Proving the ground-state spin of a seven-site cluster with 10 bonds as the repulsion varies

The seven sites have one orbital each, and the 10 bonds are 1–2–3–4–5, 1–3, 1–4, 1–5, 1–6, 1–7 and 3–6. The Hamiltonian is H = −t Σ hᵢⱼ + U Σ nᵢ↑nᵢ↓, where hᵢⱼ = Σσ (c†ᵢσ cⱼσ + h.c.) hops along a bond. Here t = −1, so energies are in units of |t|.

E(S) is the finite model's lowest energy with six electrons and total spin S. Which spin is lowest at each point of 12 ≤ U ≤ 24?

Lower bounds are rounded down, intervals where the spin is proved are rounded inwards, and those that contain a crossing outwards. Percentages come from the printed intervals.

The one-electron levels are −2.142, −1.702, −0.637, 0, 0.329, 0.774 and 3.377, so six free electrons close a shell below a gap of 0.637. Values on a grid prove nothing in between, but each E is a minimum of functions linear in U, and so is concave. It therefore lies above the chord through any two lower bounds, between their points, and below the straight line ⟨H(U)⟩ of any one trial state, whose slope is that state's number of doubly occupied sites. The lower bounds below come from verified Cholesky factorizations (the numbers of multiplets are 490 for S = 0 and 588 for S = 1; 0.8 s in all), and the lines from the lowest state at each point, rounded upwards.

U | E(0) ≥ | line above E(0) | E(1) ≥ | line above E(1) | other spins ≥
12 | −3.8784 | −4.7144 + 0.0697U | −3.8247 | −4.6012 + 0.0648U | −3.6171
16 | −3.6804 | −4.2078 + 0.033U | −3.6497 | −4.0525 + 0.0252U | −3.5509
20 | −3.5742 | −4.0018 + 0.0214U | −3.5738 | −3.87 + 0.0149U | −3.5138
24 | −3.5026 | −3.8619 + 0.015U | −3.5246 | −3.7699 + 0.0103U | −3.4899

The lines above E(0) from U = 16 and 20 meet at U ≈ 17.759, at a height of −3.6218. The nearest rival chord, under E(1), is at −3.6163 there and clears both ends too, so S = 0 on that whole interval. The points were chosen one at a time, each near the middle of a long stretch that was still open. Using every interval's chords and the lines from its two ends, they decide this much:

point added | proved | share of the range left open
12 and 24 | S = 0 on (12, 13.19); S = 1 on (23.05, 24) | 82%
20 | S = 0 on (12, 13.39); S = 1 on (20.74, 24) | 61%
16 | S = 0 on (12, 20); S = 1 on (20.74, 24) | 6.2%

The singlet and the triplet cross somewhere in 20.00 ≤ U ≤ 20.74. At U = 20 their lines' slopes are 0.0214 and 0.0149, so raising U favours the triplet.